Onsager's bound for 75 line charges in an anisotropic harmonic trap

75 classical line charges (or point vortices) move in a plane: 50 of kind A (charge q = 1) and 25 of kind B (charge q = 13). A pair at distance r has the energy −qq′ ln r, and the trap gives each particle q(x² + 6y²)/2. Enclose the lowest energy E₀.

Bounds are rounded outwards (lower ones down, upper ones up). Gaps come from the printed bounds.

Onsager's idea is to smear each charge over a disc of radius a. By Newton's theorem that can only lower the repulsions, and it adds the self-energy q²(1/8 − ½ ln a). The result is a charged fluid, whose energy is convex in its density, so it can't lie below the fluid's equilibrium.

The fluid. A uniform ellipse with charge Q = 375 and semi-axes X, Y has the inner field 2Q(x/X, y/Y)/(X + Y). To cancel the trap it needs X(X + Y) = 750 and Y(X + Y) = 125. So (X + Y)² = 875, X = 25.3546 and Y = 4.2258. Its energy is Q²[3/8 − ½ ln((X + Y)/2)] = 140625[3/8 − ¼ ln(875/4)] = −136685.02.

Smearing also raises a particle's trap energy by (7/8)qa². The two costs are least at a² = (2/7)q, when the disc has the fluid's density, and then total q²(3/8 − ½ ln a). The table uses the unrounded a.
kind | a | cost each | cost in all
A | 0.5345 | 0.68819 | 34.41
B | 1.9272 | 7.93513 | 198.38
Subtracting 232.79 gives E₀ ≥ −136917.9.

The best of 300 numerical descents gives −136917.9 ≤ E₀ ≤ −136904.1. Smearing adds 305.4 to each of its second moments Σqx², which the table compares with the fluid's.
axis | fluid's edge | farthest particle | fluid's moment | crystal's | smeared crystal's
x | 25.35 | 23.05 | 60268 | 59936 | 60241
y | 4.23 | 3.81 | 1674 | 1373 | 1678

Overlapping discs account for 10.7% of the gap (uncertified, from unrounded values): 27 AA pairs within 1.07, the closest at 0.81 (0.4%); 66 AB pairs within 2.46, the closest at 2.13 (1.2%) and 30 BB pairs within 3.85, the closest at 3.23 (9.1%). The rest is the smeared crystal's energy above the fluid's. Relative to Σq² = 4275, the gap is 0.32%. Other shapes, each at its best size, do no better:
smearing | lower bound | gap
hollow rings | −137125 | 5.2%
Gaussian clouds | −137000.4 | 2.3%
discs of one radius, 1.805 | −137027 | 2.9%